The ⁵M terms of h⁶ with Coulomb repulsion on a sphere: a test of Hund's first rule by pair counting

Six electrons occupy the 22 states of one l = 5 shell, without spin–orbit coupling. With n_λ the number of pairs of orbital angular momentum λ,
H = 100 n₀ + 24 n₁ + 26 n₂ + n₃ + 4 n₄ − 11 n₅ − 5 n₆ − 16 n₇ − 5 n₈ − 14 n₉ + 21 n₁₀,
scaled and rounded from Coulomb repulsion on a sphere's surface, less its monopole part. Bound E, the lowest of the 21 ⁵M terms, and compare it with the term that Hund's rules pick.

Bounds are rounded outwards (lower ones down, upper ones up), the certificate's collected terms down, and the distance to Hund's term up. Gaps and percentages come from the printed numbers.

Hund's term ⁷U occurs once and contains the determinant with m = 5, 4, 3, 2, 1, 0 up. That has n₁ = 3/11, n₃ ≈ 1.04, n₅ = 7/3, n₇ ≈ 4.25 and n₉ ≈ 7.10, so, from the unrounded numbers, E(⁷U) ≈ −185.47.

Minimizing ⟨H⟩ over mean n_λ ≥ 0, under conditions that every state obeys, bounds E from below. Of the 15 pairs, spin 2 makes Y = n₁ + n₃ + n₅ + n₇ + n₉ = S(S + 1)/2 + 3·6·4/8 = 12 triplets. L = 9 fixes X = 2 n₁ + 6 n₂ + 12 n₃ + 20 n₄ + 30 n₅ + 42 n₆ + 56 n₇ + 72 n₈ + 90 n₉ + 110 n₁₀ at 90 + 6·4·30 = 810. So E ≥ −207.0, at n₆ = 13/5, n₇ = 12 and n₈ = 2/5. The squares of the charge and spin multipoles of rank k ≤ 10 can't be negative: G_k = 6 + 2 Σ R_k n_λ ≥ 0 and G′_k = 18 + 2 (Σ_(λ odd) − 3 Σ_(λ even)) R_k n_λ ≥ 0, with the 6j symbol R_k = 11(−1)^λ{5 5 λ; 5 5 k}. With v particles unpaired (the seniority), the quasi-spin Casimir gives n₀ = (6 − v)(18 − v)/44. The levels divide into 1 with v = 4 and 20 with v = 6, so n₀ ≤ 7/11.

Each step imposes the violated condition that raises the bound most. Bounds come from the unrounded minima.
1. G₂ = 6 + (390 n₀ + 351 n₁ + 277 n₂ + 176 n₃ + 60 n₄ − 55 n₅ − 149 n₆ − 198 n₇ − 174 n₈ − 45 n₉ + 225 n₁₀)/195 is −8.53 there. Imposing G₂ ≥ 0 gives E ≥ −166.2, at n₅ = 123/20, n₆ = 3, n₇ = 27/34 and n₉ ≈ 5.06. In its place, G₆ (which was −3.0) would give −200.3 and G₇ (which was −0.63) would give −205.1.
2. G₅ = 6 − (156 n₀ + 78 n₁ − 22 n₂ − 72 n₃ − 40 n₄ + 33 n₅ + 59 n₆ − 6 n₇ − 66 n₈ + 45 n₉ − 9 n₁₀)/78 is −1.73 there. Imposing G₅ ≥ 0 gives E ≥ −164.0, at n₄ ≈ 0.850, n₅ ≈ 5.14, n₆ ≈ 2.15, n₇ ≈ 2.02 and n₉ ≈ 4.84. In its place, G₄ (which was −0.25) would give −165.6.
Now all 20 hold. For a certificate, subtract the conditions with rounded multipliers, collect terms, and give all 15 pairs the lowest coefficient:
H ≥ H − 5.84 G₂ − 1.26 G₅ + 9.86 (Y − 12) + 0.0518 (X − 810)
≥ −202.878 + 90.840 n₀ + 24.711 n₁ + 17.659 n₂ + 5.047 n₃ + 2.592 n₄ + 2.594 n₅ + 2.591 n₆ + 2.593 n₇ + 2.874 n₈ + 2.596 n₉ + 19.814 n₁₀
≥ −202.878 + 15·2.591 ≥ −164.1. The unrounded certificate, which isn't printed, proves the stronger −164.0.

The best ⁵M vector in 123 determinants, with n_λ ≈ 0.004, 0.31, 0.16, 1.54, 0.58, 2.50, 0.93, 3.58, 1.28, 4.08, 0.05, gives E ≤ −135.9. Its excess of 28.2 over −164.1 comes from the certificate's terms (multiplier times value in the unrounded state), led by 5.84·1.29 for G₂ (27%), 22.12·0.314 for n₁ (25%), 1.26·4.69 for G₅ (21%), 2.456·1.54 for n₃ (13%) and 15.068·0.159 for n₂ (8%). The linear program (3 ms) leaves a gap of 57% of 49.6, that vector's distance to ⁷U. For O cubic in the fermion operators, O†O + OO† ≥ 0 has no three-body part. These T1 and T2 conditions (0.2 s) raise the bound to −150.5 (gap 29%).
So 34.9 ≤ E − E(⁷U) ≤ 49.6, with the lower bound from the run with T1 and T2, whose own certificate isn't printed. The ⁵M terms obey Hund's first rule, as is proved from step 1 on.

Lower and upper bounds on the lowest term of each of these types, measured from ⁷U:
term | how many | linear program | + T1, T2 | at most
⁵H | 23 | 24.5 | 39.0 | 51.9
⁵I | 26 | 23.9 | 38.2 | 52.5
⁵K | 24 | 23.1 | 37.2 | 51.8
⁵L | 26 | 22.3 | 36.2 | 50.0
⁵M | 21 | 21.4 | 34.9 | 49.6
⁵N | 21 | 20.4 | 33.6 | 46.8
⁵O | 17 | 19.2 | 32.1 | 46.3
⁵Q | 15 | 18.0 | 30.5 | 49.5
⁵R | 11 | 16.6 | 28.8 | 41.8